Ground state of 5 logarithmic charges on the half-line x > −3 beside 2 fixed charges

5 classical unit charges move on the half-line x > −3, with the pair energy −ln|x − x′|. Each also has the energy U(x) = (1/2)x − 3 ln|x + 3| − ln|x|, from a uniform field, a charge 3 fixed at −3 and a charge 1 fixed at 0. Find the lowest energy E₀, and how many charges lie on each side of 0.

Bounds, including the cost of any other n, are rounded outwards (lower ones down, upper ones up). Gaps come from the printed bounds.

With the order fixed, and the number n of charges left of 0, every term is convex, so the energy lies above its tangent plane and a stationary point is that sector's minimum. Following Stieltjes, let y = Π(x − x_i). The force on x_i from the other mobile charges is y″/(2y′), and must equal U′ = 1/2 − 3/(x + 3) − 1/x. So (x² + 3x)y″ + (−x² + 5x + 6)y′ vanishes at all 5 zeros of y, and is a multiple of y. The leading power fixes the factor as −5x + λ, with λ still free.

Moving −5xy to the left leaves a tridiagonal eigenvalue problem for λ:
1 ↦ 5x
x ↦ 4x² + 5x + 6
x² ↦ 3x³ + 12x² + 18x
x³ ↦ 2x⁴ + 21x³ + 36x²
x⁴ ↦ x⁵ + 32x⁴ + 60x³
x⁵ ↦ 45x⁵ + 90x⁴
The leading minors of λ minus this matrix, by the three-term recursion, are
λ
λ² − 5λ − 30
λ³ − 17λ² − 42λ + 360
λ⁴ − 38λ³ + 207λ² + 1782λ − 4320
λ⁵ − 70λ⁴ + 1303λ³ − 2802λ² − 56304λ + 95040
λ⁶ − 115λ⁵ + 4363λ⁴ − 58017λ³ + 51156λ² + 2468340λ − 3888000

The last has 6 real roots. Each gives a y with a different n, as isolating its zeros in interval arithmetic shows, so every sector is covered. Σx and E use the unrounded zeros.
λ | Σx | zeros | n | E, at least
−5.728 | 50.728 | 1.938, 4.865, 8.753, 13.922, 21.251 | 0 | −42.115588
1.608 | 43.392 | −1.259, 3.707, 7.712, 12.935, 20.297 | 1 | −41.8158
10.621 | 34.379 | −1.702, −0.674, 6.166, 11.571, 19.017 | 2 | −38.7989
21.928 | 23.072 | −1.992, −1.161, −0.407, 9.456, 17.177 | 3 | −32.6389
35.454 | 9.546 | −2.197, −1.515, −0.829, −0.273, 14.36 | 4 | −22.8472
51.117 | −6.117 | −2.346, −1.779, −1.177, −0.619, −0.197 | 5 | −8.9011
Each sector attains its E, so −42.115588 ≤ E₀ ≤ −42.115587, with n = 0. Any other n costs at least 0.29 more. For n = 0, y ≈ x⁵ − 50.73x⁴ + 912.0x³ − 7110x² + 23307x − 24412.

Cluster bounds, for comparison. Averaging over all subsets of m charges, E is 20/(m(m − 1)) times the mean energy of a subset in the weaker field tU, with t = (m − 1)/4. The same equation gives a subset's minimum. The last column is the gap per pair, relative to the unit coupling.
m | t | best positions | minimum | factor | lower bound | gap
2 | 1/4 | 3.231, 16.979 | −4.71400 | 10 | −47.140 | 50%
3 | 1/2 | 2.513, 8.73, 19.145 | −13.30531 | 10/3 | −44.352 | 22%
4 | 3/4 | 2.157, 6.137, 11.865, 20.4 | −25.78471 | 5/3 | −42.975 | 8.6%